Classical Heisenberg spins on the lattice of corner-sharing octahedra, with J₁, J₂ and J₂′

The infinite lattice of corner-sharing octahedra consists of the integer points (x, y, z) with exactly one odd coordinate, with metric R² = x² + y² + z². Each site has a classical unit vector S in three dimensions, and H = Σ J Sᵢ·Sⱼ, counting each pair once, with couplings labelled by symmetry class.

class | R² | example | pairs per site
1 | 2 | (1,0,0) to (0,1,0) | 4
2 | 4 | (0,1,0) to (2,1,0), ends share 2 class-1 neighbours | 2
2′ | 4 | (−1,0,0) to (1,0,0), ends share 4 class-1 neighbours | 1

Bound the ground-state energy per site, E₀, for (J₁, J₂, J₂′) = (5, 2, 3), (4, 1, −2), (5, 4, 4) and (8, −4, 1).

Upper bounds given as decimals are rounded up. Gaps come from the printed bounds.

The Luttinger–Tisza method relaxes |S| = 1 on every site to ⟨|S|²⟩ = 1 on average. The energy is then a quadratic form in Fourier modes, so E₀ ≥ min λ(k), where λ is the lowest eigenvalue of Λ = ½ Σ J e^(ik·r), summed over the separations r from one sublattice to another. Here k·r = ux + vy + wz, and the sublattices are those of (0,0,1), (0,1,0) and (1,0,0). The nonzero upper entries are
Λ₁₁ = J₂(cos 2u + cos 2v) + J₂′ cos 2w
Λ₁₂ = 2J₁ cos v cos w
Λ₁₃ = 2J₁ cos u cos w
Λ₂₂ = J₂(cos 2u + cos 2w) + J₂′ cos 2v
Λ₂₃ = 2J₁ cos u cos v
Λ₃₃ = J₂(cos 2v + cos 2w) + J₂′ cos 2u

Symmetric points of the zone, with some exact eigenvalues, are:
k₁ = (0°, 0°, 0°): 2J₂ + J₂′ − 2J₁ (×2), 4J₁ + 2J₂ + J₂′
k₂ = (90°, 0°, 0°): J₂′ − 2J₁, 2J₂ − J₂′, 2J₁ + J₂′
k₃ = (90°, 90°, 0°): −J₂′ (×2), J₂′ − 2J₂
k₄ = (90°, 90°, 90°): −2J₂ − J₂′ (×3)

For (5, 2, 3), in terms of each class's mean C = ⟨Sᵢ·Sⱼ⟩, the energy per site is E = 20C₁ + 4C₂ + 3C₂′ ≥ −27. A squared sum of the spins a, b, c, … of a cluster is never negative, and averaging it over the cluster's symmetry images constrains these means. Brackets give the classes of its pairs.
On the square a (1,0,0), b (0,1,0), c (2,1,0), d (1,2,0) [ab, ac, bd, cd in class 1; ad, bc in 2], ⟨|a + b + c + d|²⟩ = 4 + 8C₁ + 4C₂, so L₁ = 1 + 2C₁ + C₂ ≥ 0.
On the regular octahedron a (0,0,−1), b (0,−1,0), c (−1,0,0), d (1,0,0), e (0,1,0), f (0,0,1) [ab, ac, ad, ae, bc, bd, bf, ce, cf, de, df, ef in 1; af, be, cd in 2′], ⟨|a + b + c + d + e + f|²⟩ = 6 + 24C₁ + 6C₂′, so L₂ = 1 + 4C₁ + C₂′ ≥ 0. So E + 7 = 4L₁ + 3L₂ ≥ 0.
In floating point, λ = −3, −7, −3, −7 at the symmetric points. The least found is −7, at k₂ and k₄.
Collinear spins at azimuth k·r + φ on the site at r (one φ for each sublattice), with k = (90°, 90°, 90°), φ = (0°, 180°, 180°), all at polar angle 90° (as whenever none is given), have C = (0, −1, −1) and E = −7. So E₀ = −7. Relative to the size of the upper bound, the gaps were 286% (bonds) and 0 (squares). The lower bound used only ⟨|S|²⟩ = 1, so it holds for every mode. The uniform mode has eigenvalue 27, so at magnetization M, E ≥ −7 + 34M², and a field h ≥ 68, which adds −hM, saturates the spins.

For (4, 1, −2), E = 16C₁ + 2C₂ − 2C₂′ ≥ −20. Better, E + 10 = 2L₁ + 3L₂ + 5(1 − C₂′) ≥ 0.
Here λ = −8, −10, −4, 0 at the symmetric points. The least found is −10, at k₂.
Coplanar spins with k = (0°, 0°, 0°), φ = (0°, −120°, 120°) have C = (−1/2, 1, 1) and E = −8. Coplanar spins with k = (90°, 0°, 0°), φ = (0°, 180°, 0°) and polar angles (116.4°, 116.4°, 0°) have C = (−0.497956, 0.465134, 1) and E ≤ −9.0370. Noncoplanar spins, optimized in the 24-site cell with periods (4,0,0), (0,4,0), (0,0,4) (directions not listed), have C = (−1/2, 0, 1) and E = −10. So E₀ = −10. The gaps were 100% (bonds) and 0 (squares).

For (5, 4, 4), E = 20C₁ + 8C₂ + 4C₂′ ≥ −32. Better, E + 12 = 2L₁ + 4L₂ + 6(1 + C₂) ≥ 0.
Here λ = 2, −6, −4, −12 at the symmetric points. The least found is −12, at k₄.
Collinear spins with k = (90°, 90°, 90°), φ = (0°, 0°, 0°) have C = (0, −1, −1) and E = −12. So E₀ = −12. The gaps were 167% (bonds) and 0 (squares).

For (8, −4, 1), E = 32C₁ − 8C₂ + C₂′ ≥ −41. Better, E + 23 = 8L₂ + 8(1 − C₂) + 7(1 − C₂′) ≥ 0.
Here λ = −23, −15, −1, 7 at the symmetric points. The least found is −23, at k₁.
Coplanar spins with k = (0°, 0°, 0°), φ = (0°, −120°, 120°) have C = (−1/2, 1, 1) and E = −23. So E₀ = −23. The gaps were 78% (bonds) and 0 (squares).